A waveguide of width 4 with one bulge

x | 0 | 6 | 9 | 11 | 12 | 14 | 20 | 22
ceiling | 4 | 3 | 4 | 4 | 5 | 6 | 6 | 4
floor | 0 | 1 | 0 | 0 | −1 | −2 | −2 | 0

Two hard walls run straight between these heights, and level beyond them. Bound the eigenvalues λₙ of −∇² below the continuum.

Bounds are rounded outwards (lower ones down, upper ones up), and all levels with the potential V are rounded down. Gaps and percentages come from the printed numbers.

The continuum's edge is π²/16 = 0.6168503. A cross-section of width w costs at least V = π²/w², so the lowest level of −f″ + Vf is a lower bound. Trial states f(x) times the local transverse ground state instead see W = V + (π²(a² + ab + b²)/3 + (a − b)²/4)/w², where a and b are the floor's and ceiling's slopes. So every level of −f″ + Wf is an upper bound (Born–Huang).

x | w | a, b | Ww²
0 to 6 | 4 to 2 | 1/6, −1/6 | 109π²/108 + 1/36 = 9.989
6 to 9 | 2 to 4 | −1/3, 1/3 | 28π²/27 + 1/9 = 10.35
9 to 11 | 4 | 0, 0 | π² = 9.870
11 to 12 | 4 to 6 | −1, 1 | 4π²/3 + 1 = 14.16
12 to 14 | 6 to 8 | −1/2, 1/2 | 13π²/12 + 1/4 = 10.94
14 to 20 | 8 | 0, 0 | π² = 9.870
20 to 22 | 8 to 4 | 1, −1 | 4π²/3 + 1 = 14.16

At the energy edge − κ², the solution that decays on the left starts with f′/f = κ. By Sturm, a level lies lower exactly if f has a node or ends with f′/f < −κ. In unit steps, integrate with each step's least V at κ = 0.64, and with its largest W at κ = 0.6. The integration carries unrounded values.

to x | w there | least V | f′/f | largest W | f′/f
1 | 11/3 | 0.617 | 0.640 | 0.743 | 0.672
2 | 10/3 | 0.734 | 0.705 | 0.899 | 0.773
3 | 3 | 0.888 | 0.801 | 1.110 | 0.898
4 | 8/3 | 1.097 | 0.920 | 1.405 | 1.049
5 | 7/3 | 1.388 | 1.066 | 1.835 | 1.238
6 | 2 | 1.813 | 1.250 | 2.497 | 1.483
7 | 8/3 | 1.388 | 1.104 | 2.587 | 1.524
8 | 10/3 | 0.888 | 0.872 | 1.455 | 1.136
9 | 4 | 0.617 | 0.697 | 0.931 | 0.874
10 | 4 | 0.617 | 0.655 | 0.617 | 0.671
11 | 4 | 0.617 | 0.644 | 0.617 | 0.621
12 | 6 | 0.274 | 0.435 | 0.885 | 0.754
13 | 7 | 0.201 | 0.299 | 0.304 | 0.459
14 | 8 | 0.154 | 0.188 | 0.223 | 0.290
15 | 8 | 0.154 | 0.112 | 0.154 | 0.142
16 | 8 | 0.154 | 0.052 | 0.154 | 0.031
17 | 8 | 0.154 | −0.002 | 0.154 | −0.073
18 | 8 | 0.154 | −0.056 | 0.154 | −0.194
19 | 8 | 0.154 | −0.116 | 0.154 | −0.376
20 | 8 | 0.154 | −0.193 | 0.154 | −0.790
21 | 6 | 0.154 | −0.307 | 0.393 | −2.708
22 | 4 | 0.274 | −0.346 | 0.885 | node

The first ends above −0.64 with no node, so no level is below 0.2072. The second has a node, so λ₁ ≤ 0.2569. These and finer steps give these levels, where with V only the first is a bound:

step | levels with V | with W
1 | 0.2127, 0.3757, 0.5931 | 0.2467, 0.4924
1/4 | 0.2193, 0.3968, 0.61457 | 0.2357, 0.4523
1/32 | 0.2216, 0.4042 | 0.2330, 0.4426

Cutting off a lead 1.5 widths down with a Robin wall of coefficient κ leaves a tail that costs at least its threshold minus κ². So λₙ is at least the smaller of that and the cut region's n-th level, which finite elements bound by Lehmann–Goerisch. The same functions, with tails that decay at the rate κ, give upper bounds. Binding is the edge minus the upper bound.

n | κ | lower | upper | binding/edge | gap/binding
1 | 0.6213 | 0.230678 | 0.230679 | 62.6% | 0.00026%
2 | 0.4287 | 0.432963 | 0.432968 | 29.8% | 0.0027%

Neumann cuts at x = 0 and 22 leave level 3 at or above 0.6562, so exactly two levels lie below the edge. Of the binding energies of the first two, in steps of 1/32, V gives 102% and 116%, and W gives 99% and 95%.